A wire network of eight cells at flux 2/5 per square

1 · 2 ·
3 4 5 6
7 8 · ·

Equal digits mark the unit squares of one cell, and thin wires follow the cells' outlines. With f = 2/5 flux quanta per square, bound the lowest eigenvalue λ of (−i d/ds − a)², where a is the vector potential along a wire and junctions are Kirchhoff. In a superconductor, λ sets the Little–Parks shift of Tc.

Bounds are rounded outwards (lower ones down, upper ones up). Percentages come from the printed bounds.

From the picture's lower left corner, the junctions are at A(0, 2), B(1, 2), C(2, 2), D(3, 2), E(0, 1), F(1, 1), G(2, 1), H(3, 1), I(1, 0). A ring of length P whose flux is δ from an integer costs at least (2πδ/P)². Share out each wire's kinetic energy among rings:

cells enclosed | wires | P | flux | level | share | share×level ≥
1 | AB AB′ | 4 | 2/5 | π²/25 | 1/2 | 0.197
2 | CD CD′ | 4 | 2/5 | π²/25 | 1/2 | 0.197
3 | AB AE BF EF | 4 | 2/5 | π²/25 | 1/2 | 0.197
4 | BC BF CG FG | 4 | 2/5 | π²/25 | 1/2 | 0.197
5 | CD CG DH GH | 4 | 2/5 | π²/25 | 1/2 | 0.197
6 | DH DH′ | 4 | 2/5 | π²/25 | 1/2 | 0.197
7 | EF EI FI | 4 | 2/5 | π²/25 | 1/2 | 0.197
8 | FG FI GI | 4 | 2/5 | π²/25 | 1/2 | 0.197
1, 2, 3, 4, 5, 6, 7, 8 | AB′ AE BC CD′ DH′ EI GH GI | 16 | 16/5 | π²/1600 | 1/2 | 0.003

No wire's shares may exceed 1 in all, and each wire collects share×level from every ring through it. The phase θ is for later.

wire | cells beside it | ℓ | θ = 2πf∫x dy | share used | cost per probability
AB | 1, 3 | 1 | 0 | 1 | 0.197 + 0.197 = 0.394
AB′ | 1 | 3 | −4π/5 | 1 | 0.197 + 0.003 = 0.200
AE | 3 | 1 | 0 | 1 | 0.197 + 0.003 = 0.200
BC | 4 | 1 | 0 | 1 | 0.197 + 0.003 = 0.200
BF | 3, 4 | 1 | −4π/5 | 1 | 0.197 + 0.197 = 0.394
CD | 2, 5 | 1 | 0 | 1 | 0.197 + 0.197 = 0.394
CD′ | 2 | 3 | −4π/5 | 1 | 0.197 + 0.003 = 0.200
CG | 4, 5 | 1 | −8π/5 | 1 | 0.197 + 0.197 = 0.394
DH | 5, 6 | 1 | −12π/5 | 1 | 0.197 + 0.197 = 0.394
DH′ | 6 | 3 | −16π/5 | 1 | 0.197 + 0.003 = 0.200
EF | 3, 7 | 1 | 0 | 1 | 0.197 + 0.197 = 0.394
EI | 7 | 2 | 0 | 1 | 0.197 + 0.003 = 0.200
FG | 4, 8 | 1 | 0 | 1 | 0.197 + 0.197 = 0.394
FI | 7, 8 | 1 | −4π/5 | 1 | 0.197 + 0.197 = 0.394
GH | 5 | 1 | 0 | 1 | 0.197 + 0.003 = 0.200
GI | 8 | 2 | −8π/5 | 1 | 0.197 + 0.003 = 0.200

The cheapest wire bounds the whole, so λ ≥ 0.200, set by AB′, AE, BC, CD′, DH′, EI, GH and GI. From above, London's trial state has constant modulus. If its phase winds (0, 0, 1, 0, 1, 0, 0, 1) times around the cells, its loop currents 2πj obey Kirchhoff's equations, with lengths as resistances and winding − flux as the source:

4j₁ − j₃ = −2/5
4j₂ − j₅ = −2/5
−j₁ + 4j₃ − j₄ − j₇ = 1 − 2/5
−j₃ + 4j₄ − j₅ − j₈ = −2/5
−j₂ − j₄ + 4j₅ − j₆ = 1 − 2/5
−j₅ + 4j₆ = −2/5
−j₃ + 4j₇ − j₈ = −2/5
−j₄ − j₇ + 4j₈ = 1 − 2/5

Thus j ≈ (−0.0694, −0.0719, 0.1225, −0.0063, 0.1125, −0.0719, −0.0344, 0.1398), and Σj×(right side) ≈ 0.3264. Times 4π², over the total length 24, this gives λ ≤ 0.5370. The windings (0, 0, 1, 0, 1, 0, 0, 0) give the next-lowest value, 0.5612.

Solving on each wire gives an exact count. The levels below k² number Σ⌊kℓ/π⌋ plus the negative pivots of the Hermitian matrix with diagonal Σ cot kℓ and off-diagonals −Σexp(iθ)/sin kℓ.

Here every kℓ is below π, so only the pivots count.

k | pivots, A to I | count
0.668 | 2.07, 2.89, 2.44, 1.22, 1.22, 2.92, 1.95, 0.292, 0.0029 | 0
0.6681 | 2.07, 2.88, 2.44, 1.22, 1.22, 2.92, 1.95, 0.290, −0.0030 | 1

The count gives 0.44622 ≤ λ ≤ 0.44636. The rings reach 45% of that upper bound, and London's exceeds it by 20%.

The three methods at this and other fields:

flux f | rings' bound, best shares | λ | London's bound | windings
1/16 | 0.0169 | 0.0281 to 0.0282 | 0.0283 | (0, 0, 0, 0, 0, 0, 0, 0)
1/8 | 0.0663 | 0.110 to 0.111 | 0.114 | (0, 0, 0, 0, 0, 0, 0, 0)
3/16 | 0.109 | 0.218 to 0.219 | 0.255 | (0, 0, 0, 0, 0, 0, 0, 0)
1/4 | 0.172 | 0.300 to 0.301 | 0.387 | (0, 0, 0, 1, 0, 0, 0, 0)
3/8 | 0.180 | 0.440 to 0.441 | 0.529 | (0, 0, 1, 0, 1, 0, 0, 0)
2/5 | 0.200 | 0.44622 to 0.44636 | 0.537 | (0, 0, 1, 0, 1, 0, 0, 1)
1/2 | 0.308 | 0.464 to 0.465 | 0.570 | (0, 0, 1, 0, 1, 0, 0, 1)